The order of the low levels of two electrons on three charges 3/2 (line with spacings R and 3R/2, R = 2 bohr)

Two electrons move in the continuum around fixed point charges: X(1), X(2) and X(3) lie on a line in that order, with spacings R and 3R/2, where R = 2. In atomic units Ĥ = h₁ + h₂ + 1/r₁₂, with h = −∇²/2 − (3/2)/r_X(1) − (3/2)/r_X(2) − (3/2)/r_X(3). Energies omit the Coulomb energy among the centres, (9/4)/2 + (9/4)/3 + (9/4)/5 = 2.325. The point group is C∞v, of whose rotations about the z axis only multiples of 45° are used to sort the states. Levels are numbered 1¹Σ⁺, 2¹Σ⁺, … in each sector. How much of their order can be proved?

Bounds are rounded outwards (lower ones down, upper ones up). Gaps come from the printed numbers.

The states of h below −0.64 are counted by the eigenvalues above 1 of its Birman–Schwinger kernel. Expanding that in 1155 Sturmians, with a bound on the rest, shows that eigenvalue number 18 is at most 0.974, so there are only 17: 7×σ + 4×π + δ. Gaussian orbitals |i⟩ approximate those, and 5×σ + 3×π + δ more allow for correlation. Bounds on their residuals prove h ≥ Σ eᵢ|i⟩⟨i| − 0.64(1 − P), where P projects on all 30. These are the main ones used below, with their radius about the centre of charge, their mean inverse distance from each kind of centre (which shows where they sit) and their e:

orbital | √⟨r²⟩ | ⟨1/r_X(1)⟩ | ⟨1/r_X(2)⟩ | ⟨1/r_X(3)⟩ | e
1σ | 1.58 | 0.82 | 1.25 | 0.29 | −2.4620
2σ | 2.37 | 0.93 | 0.64 | 0.64 | −2.0146
3σ | 2.62 | 0.55 | 0.59 | 1.11 | −1.8869
1π | 2.44 | 0.43 | 0.54 | 0.29 | −1.2549
4σ | 2.9 | 0.34 | 0.54 | 0.46 | −1.0876

Without repulsion a configuration has its bare energy, the sum of its e. A state with an electron outside P is only known to lie above −2.4620 − 0.64 = −3.1020, a ceiling on every bound from these orbitals. Bazley's projection restores part of the repulsion: by Cauchy–Schwarz, 1/r₁₂ is at least the operator that is (Q r₁₂ Q)⁻¹ on a set Q of configurations and 0 elsewhere, so that replacement lowers every level. Here Q holds all 900 products, and the true Ĥ in the same space gives upper bounds (17 s). Each gap is relative to the level's distance below the one-electron ion at −2.461.

level | leading configuration (uncertified) | its bare energy | lower | upper | gap
1¹Σ⁺ | (1σ)² 80% | −2.4620 − 2.4620 = −4.9240 | −4.266 | −4.243 | 1.3%
1³Σ⁺ | 1σ 2σ 70% | −2.4620 − 2.0146 = −4.4766 | −4.135 | −4.131 | 0.24%
2¹Σ⁺ | 1σ 2σ 46% | −2.4620 − 2.0146 = −4.4766 | −4.087 | −4.079 | 0.49%
2³Σ⁺ | 1σ 3σ 71% | −2.4620 − 1.8869 = −4.3489 | −3.950 | −3.942 | 0.54%
3¹Σ⁺ | (2σ)² 49% | −2.0146 − 2.0146 = −4.0292 | −3.713 | −3.691 | 1.8%
3³Σ⁺ | 2σ 3σ 97% | −2.0146 − 1.8869 = −3.9015 | −3.632 | −3.627 | 0.43%
4¹Σ⁺ | 1σ 3σ 34% | −2.4620 − 1.8869 = −4.3489 | −3.598 | −3.556 | 3.8%
1³Π | 1σ 1π 91% | −2.4620 − 1.2549 = −3.7169 | −3.317 | −3.311 | 0.71%
1¹Π | 1σ 1π 79% | −2.4620 − 1.2549 = −3.7169 | −3.278 | −3.267 | 1.4%
5¹Σ⁺ | 2σ 3σ 43% | −2.0146 − 1.8869 = −3.9015 | −3.277 | −3.234 | 5.6%
4³Σ⁺ | 1σ 4σ 93% | −2.4620 − 1.0876 = −3.5496 | −3.208 | −3.195 | 1.8%

The same calculation puts every other level at −3.168 or above, so exactly 5·1 + 1·2 + 4·3 + 1·6 = 25 states lie lower, counting each level's spin and spatial degeneracy. The proved order is 1¹Σ⁺ < 1³Σ⁺ < 2¹Σ⁺ < 2³Σ⁺ < 3¹Σ⁺ < 3³Σ⁺ < 4¹Σ⁺ < 1³Π < {1¹Π, 5¹Σ⁺} < 4³Σ⁺, with overlapping enclosures in braces.

Separate Temple–Lehmann bounds with correlated Gaussians narrow 1¹Σ⁺ to [−4.246009, −4.245733], 1³Σ⁺ to [−4.131957, −4.131792] and 1³Π to [−3.313102, −3.312250].

Where one configuration makes up at least half of both a triplet and a singlet of the same symmetry, the best of these enclosures test Hund's rule. The means are those of the pure configuration in each spin:

configuration | levels | ⟨r₁₂⟩ | ⟨1/r₁₂⟩ | singlet − triplet | lower level
1σ 1π | 1³Π, 1¹Π | 2.65, 2.38 | 0.444, 0.544 | [0.034250, 0.046102] | triplet